Matching powers in a factorization for a linear rotor in an axial field

(a) A linear rotor has H = L² + V with V = 4 cos θ − cos²θ − 6 cos³θ − 9 cos⁴θ, in units of its rotational constant. E₀ is its lowest energy. Choose the factorization so as to cancel as much of V as possible. Does it give E₀ exactly?
(b) As in (a), with V = 12 cos θ − 9 cos²θ − 18 cos³θ − 9 cos⁴θ.

Bounds are rounded outwards (lower ones down, upper ones up). Percentages come from the rounded numbers as printed.

(a) The ground state has no node, so work among functions of θ alone. Here ∇²ψ = ψ″ + ψ′ cot θ, with weight sin θ. With c = cos θ ∈ [−1, 1], V = −9c⁴ − 6c³ − c² + 4c.

For real W(θ), integrating ‖ψ′ + Wψ‖² by parts gives H = A†A + U, with A = d/dθ + W and U = V + div W − W², where div W = W′ + W cot θ. As A†A ≥ 0, E₀ ≥ inf U, and a number lies under U if the difference can be written with no negative term. Take W = (ac + b) sin θ, and cancel the coefficients in U of
  c⁴: a² − 9 = 0, take a = 3
  c³: 2ab − 6 = 6b − 6 = 0, so b = 1

With W = (3c + 1) sin θ,
  div W = 9c² + 2c − 3 and W² = −9c⁴ − 6c³ + 8c² + 6c + 1
  U = −4
is constant. A annihilates χ = exp(−∫W), and χ is smooth and bounded. So E₀ = −4 exactly.

For comparison: take ψ = 1 + 4c², so that ψ′ = −8c sin θ. Averaging over the normalized measure, ⟨cⁿ⁺²⟩/⟨cⁿ⟩ = (n + 1)/(n + 3) and odd moments vanish, so ⟨c²⟩ = 1/3, ⟨c⁴⟩ = 1/5, ⟨c⁶⟩ = 1/7 and ⟨c⁸⟩ = 1/9. Then
  norm = ⟨16c⁴ + 8c² + 1⟩ = 16/5 + 8/3 + 1 = 103/15
  kinetic = ⟨−64c⁴ + 64c²⟩ = −64/5 + 64/3 = 128/15
  potential = ⟨−144c⁸ − 96c⁷ − 88c⁶ + 16c⁵ − 17c⁴ + 26c³ − c² + 4c⟩ = −16 − 88/7 − 17/5 − 1/3 = −3392/105
and E₀ ≤ (128/15 − 3392/105)/(103/15) = −2496/721 < −3.461. That is too high by 6.7% of the zero-point energy (8.00).

(b) With c = cos θ ∈ [−1, 1], V = −9c⁴ − 18c³ − 9c² + 12c.

Take W = (ac + b) sin θ, and cancel the coefficients in U of
  c⁴: a² − 9 = 0, take a = 3
  c³: 2ab − 18 = 6b − 18 = 0, so b = 3

With W = (3c + 3) sin θ,
  div W = 9c² + 6c − 3 and W² = −9c⁴ − 18c³ + 18c + 9
  U = −12
is constant. A annihilates χ = exp(−∫W), and χ is smooth and bounded. So E₀ = −12 exactly.

For comparison: take ψ = 1 − 7c, so that ψ′ = 7 sin θ. Averaging over the normalized measure, ⟨cⁿ⁺²⟩/⟨cⁿ⟩ = (n + 1)/(n + 3) and odd moments vanish, so ⟨c²⟩ = 1/3, ⟨c⁴⟩ = 1/5 and ⟨c⁶⟩ = 1/7. Then
  norm = ⟨49c² − 14c + 1⟩ = 49/3 + 1 = 52/3
  kinetic = ⟨−49c² + 49⟩ = −49/3 + 49 = 98/3
  potential = ⟨−441c⁶ − 756c⁵ − 198c⁴ + 696c³ − 177c² + 12c⟩ = −63 − 198/5 − 59 = −808/5
and E₀ ≤ (98/3 − 808/5)/(52/3) = −967/130 < −7.4. That is too high by 38% of the zero-point energy (12.0).